The transverse-field Ising model on a triangle of triangles, at Γ = 4

With Pauli matrices on 9 sites, H = C − Γ Σ Xᵢ and C = Σ J ZᵢZⱼ over 12 bonds:
J = 1 on 1–2, 1–3, 1–9, 2–3, 3–4, 4–5, 4–6, 5–6, 6–7, 7–8, 7–9, 8–9
Bound the lowest energy E₀.

Bounds are rounded outwards (lower ones down, upper ones up), and the values g(b) are rounded down before they are summed. Errors come from the printed bounds.

C is least, −6, in 28 configurations, such as {1,4,7} down, which frustrates 2–3, 5–6, 8–9. So −6 − 9×4 = −42 ≤ E₀ ≤ −36, the energy with every X = 1. Give each site half of its bonds' energy, of size at most ½Σ|J|. Xᵢ anticommutes with that, so E₀ ≥ −3×√(4² + 1²) − 6×√(4² + 1.5²) ≥ −38.002.

No off-diagonal element is positive, so E₀ ≥ min Hψ/ψ over configurations, for any ψ > 0 (Barta). Take ψ = r^(C/2) with r = 0.891. If flipping site i raises C by 2bᵢ, then Hψ/ψ = Σ g(bᵢ) with g(b) = −b/2 − 4×0.891ᵇ, which is at least −4.33 at b = 3, −4.176 at 2, −4.064 at 1, −4 at 0, −3.99 at −1, −4.039 at −2, −4.155 at −3. The worst configuration at each value of C:
C | configurations | down spins of the worst | Hψ/ψ
−6 | 28 | {1,4,7} | 3g(3) + 3g(1) + 3g(0) ≥ −37.182
−4 | 78 | {2,4,7} | 2g(3) + g(2) + 2g(1) + 2g(0) + 2g(−1) ≥ −36.944
−2 | 108 | {1,3,6} | g(3) + g(2) + 3g(1) + g(0) + 2g(−1) + g(−2) ≥ −36.717
0 | 116 | {1,4} | 2g(3) + g(1) + 2g(0) + 2g(−1) + g(−2) + g(−3) ≥ −36.898
2 | 84 | {2,4} | g(3) + g(2) + g(1) + g(0) + 2g(−1) + g(−2) + 2g(−3) ≥ −36.899
4 | 48 | {1,3} | g(2) + 2g(1) + 2g(−1) + 2g(−2) + 2g(−3) ≥ −36.672
6 | 36 | {1} | g(3) + g(0) + 2g(−1) + 2g(−2) + 3g(−3) ≥ −36.853
8 | 12 | {2} | g(2) + 2g(−1) + 2g(−2) + 4g(−3) ≥ −36.854
12 | 2 | {} | 3g(−2) + 6g(−3) ≥ −37.047
So Barta's bound is E₀ ≥ −37.182.

The eigenvector certifies −36.68679 ≤ E₀ ≤ −36.68678. It has mean X ≈ 0.98, and weight ≈ 0.11 on the 28 minima of C. Optimized Barta and Rayleigh bounds, with sizes counted after symmetry, and errors from that upper end relative to the 0.68678 that it gains below −36:
  log ψ ∝ C (1 parameter): −37.152 (68%) and −36.6839 (0.42%)
  a weight per bond (3 parameters): −36.989 (44%) and −36.6845 (0.33%)
  + ZᵢZⱼ at distance 2 (5 parameters): −36.729 (6.1%) and −36.68673 (<0.01%)
  + all ZᵢZⱼ (8 parameters): −36.707 (2.9%) and −36.68677 (<0.01%)
  + any function of each bᵢ (9 parameters): −36.6917 (0.72%) and −36.68678 (<0.01%)
Minimizing ⟨H⟩ subject only to ⟨O†O⟩ ≥ 0 needs no enumeration. It gives −36.6951 (1.2%; 26 moments) with O spanned by 1 and single Paulis, −36.6951 (1.2%; 51 moments) with bond ZZ too and −36.68679 (<0.01%; 286 moments, 0.2 s) with all bond strings.

The two simple lower bounds at other fields, each retuned, with wC shared out among the sites and the rest bounded by C's minimum:
Γ | w | anticommutation ≥ | r | Barta ≥ | E₀ ≤
0.25 | 0.1 | −7.96 | 0.46 | −7.17 | −6.87
1 | 0.4 | −13.83 | 0.695 | −12.10 | −11.23
3 | 1 | −29.62 | 0.86 | −28.47 | −27.89
10 | 1 | −90.83 | 0.9525 | −90.50 | −90.28